A wire network of seven cells at flux 1/2 per square

1 · · · ·
1 1 2 3 3
1 4 4 5 5
6 4 7 7 ·

Equal digits mark the unit squares of one cell, and thin wires follow the cells' outlines. With f = 1/2 flux quanta per square, bound the lowest eigenvalue λ of (−i d/ds − a)², where a is the vector potential along a wire and junctions are Kirchhoff. In a superconductor, λ sets the Little–Parks shift of Tc.

Bounds are rounded outwards (lower ones down, upper ones up). Percentages come from the printed bounds.

From the picture's lower left corner, the junctions are at A(2, 3), B(3, 3), C(2, 2), D(3, 2), E(5, 2), F(0, 1), G(1, 1), H(3, 1), I(4, 1), J(1, 0), K(2, 0). A ring of length P whose flux is δ from an integer costs at least (2πδ/P)². Share out each wire's kinetic energy among rings:

cells enclosed | wires | P | flux | level | share | share×level ≥
2 | AB AC BD CD | 4 | 1/2 | π²/16 | 1/12 | 0.0514
6 | FG FJ GJ | 4 | 1/2 | π²/16 | 1/12 | 0.0514
1, 6 | AC AF CG FJ GJ | 12 | 5/2 | π²/144 | 5/12 | 0.0285
2, 3 | AB AC BE CD DE | 8 | 3/2 | π²/64 | 1/12 | 0.0128
4, 5 | CD CG DE EI GJ HI HK JK | 12 | 5/2 | π²/144 | 1/3 | 0.0228
4, 7 | CD CG DH GJ HI IK JK | 10 | 5/2 | π²/100 | 1/6 | 0.0164
2, 3, 5, 7 | AB AC BE CD DH EI HK IK | 14 | 7/2 | π²/196 | 1/3 | 0.0167
1, 2, 3, 4, 6 | AB AF BE DE DH FJ HK JK | 18 | 11/2 | π²/324 | 1/6 | 0.0050
1, 2, 3, 4, 6, 7 | AB AF BE DE DH FJ HI IK JK | 20 | 13/2 | π²/400 | 1/6 | 0.0041
1, 2, 3, 4, 5, 6, 7 | AB AF BE EI FJ IK JK | 18 | 15/2 | π²/324 | 1/6 | 0.0050

No wire's shares may exceed 1 in all, and each wire collects share×level from every ring through it. The phase θ is for later.

wire | cells beside it | ℓ | θ = 2πf∫x dy | share used | cost per probability
AB | 2 | 1 | 0 | 1 | 0.0514 + 0.0128 + 0.0167 + 0.0050 + 0.0041 + 0.0050 = 0.0950
AC | 1, 2 | 1 | −2π | 11/12 | 0.0514 + 0.0285 + 0.0128 + 0.0167 = 0.1094
AF | 1 | 6 | π | 11/12 | 0.0285 + 0.0050 + 0.0041 + 0.0050 = 0.0426
BD | 2, 3 | 1 | −3π | 1/12 | 0.0514
BE | 3 | 3 | −5π | 11/12 | 0.0128 + 0.0167 + 0.0050 + 0.0041 + 0.0050 = 0.0436
CD | 2, 4 | 1 | 0 | 1 | 0.0514 + 0.0128 + 0.0228 + 0.0164 + 0.0167 = 0.1201
CG | 1, 4 | 2 | −π | 11/12 | 0.0285 + 0.0228 + 0.0164 = 0.0677
DE | 3, 5 | 2 | 0 | 3/4 | 0.0128 + 0.0228 + 0.0050 + 0.0041 = 0.0447
DH | 4, 5 | 1 | −3π | 5/6 | 0.0164 + 0.0167 + 0.0050 + 0.0041 = 0.0422
EI | 5 | 2 | −5π | 5/6 | 0.0228 + 0.0167 + 0.0050 = 0.0445
FG | 1, 6 | 1 | 0 | 1/12 | 0.0514
FJ | 6 | 2 | 0 | 1 | 0.0514 + 0.0285 + 0.0050 + 0.0041 + 0.0050 = 0.0940
GJ | 4, 6 | 1 | −π | 1 | 0.0514 + 0.0285 + 0.0228 + 0.0164 = 0.1191
HI | 5, 7 | 1 | 0 | 2/3 | 0.0228 + 0.0164 + 0.0041 = 0.0433
HK | 4, 7 | 2 | −2π | 5/6 | 0.0228 + 0.0167 + 0.0050 = 0.0445
IK | 7 | 3 | −4π | 5/6 | 0.0164 + 0.0167 + 0.0041 + 0.0050 = 0.0422
JK | 4 | 1 | 0 | 1 | 0.0228 + 0.0164 + 0.0050 + 0.0041 + 0.0050 = 0.0533

The cheapest wire bounds the whole, so λ ≥ 0.0422, set by DH and IK. From above, London's trial state has constant modulus. If its phase winds (2, 0, 1, 2, 1, 0, 1) times around the cells, its loop currents 2πj obey Kirchhoff's equations, with lengths as resistances and winding − flux as the source:

10j₁ − j₂ − 2j₄ − j₆ = 2 − 2
−j₁ + 4j₂ − j₃ − j₄ = −1/2
−j₂ + 6j₃ − 2j₅ = 1 − 1
−2j₁ − j₂ + 8j₄ − j₅ − j₆ − 2j₇ = 2 − 3/2
−2j₃ − j₄ + 6j₅ − j₇ = 1 − 1
−j₁ − j₄ + 4j₆ = −1/2
−2j₄ − j₅ + 6j₇ = 1 − 1

Thus j ≈ (−0.019379, −0.128127, −0.021656, 0.028527, −0.000904, −0.122713, 0.009358), and Σj×(right side) ≈ 0.13968. Times 4π², over the total length 31, this gives λ ≤ 0.1779. The windings (2, 0, 1, 2, 1, 1, 1) give the next-lowest value, 0.2144.

Solving on each wire gives an exact count. The levels below k² number Σ⌊kℓ/π⌋ plus the negative pivots of the Hermitian matrix with diagonal Σ cot kℓ and off-diagonals −Σexp(iθ)/sin kℓ.

Here every kℓ is below π, so only the pivots count.

k | pivots, A to K | count
0.2955 | 6.37, 5.53, 5.59, 8.28, 2.76, 4.24, 4.26, 6.25, 1.75, 6.45, 0.0036 | 0
0.2956 | 6.36, 5.53, 5.58, 8.28, 2.75, 4.24, 4.25, 6.25, 1.75, 6.45, −0.00097 | 1

The count gives 0.087320 ≤ λ ≤ 0.087380. The rings reach 48% of that upper bound, and London's exceeds it by 104%.

The three methods at this and other fields:

flux f | rings' bound, best shares | λ | London's bound | windings
1/20 | 0.0234 | 0.0410 to 0.0411 | 0.0423 | (0, 0, 0, 0, 0, 0, 0)
1/10 | 0.0472 | 0.0871 to 0.0872 | 0.109 | (0, 0, 0, 1, 0, 0, 0)
1/5 | 0.0298 | 0.0872 to 0.0873 | 0.152 | (1, 0, 1, 1, 0, 0, 0)
3/10 | 0.0534 | 0.122 to 0.123 | 0.177 | (1, 0, 1, 1, 0, 0, 1)
2/5 | 0.0393 | 0.114 to 0.115 | 0.146 | (2, 0, 1, 1, 1, 0, 1)
1/2 | 0.0450 | 0.087320 to 0.087380 | 0.178 | (2, 0, 1, 2, 1, 0, 1)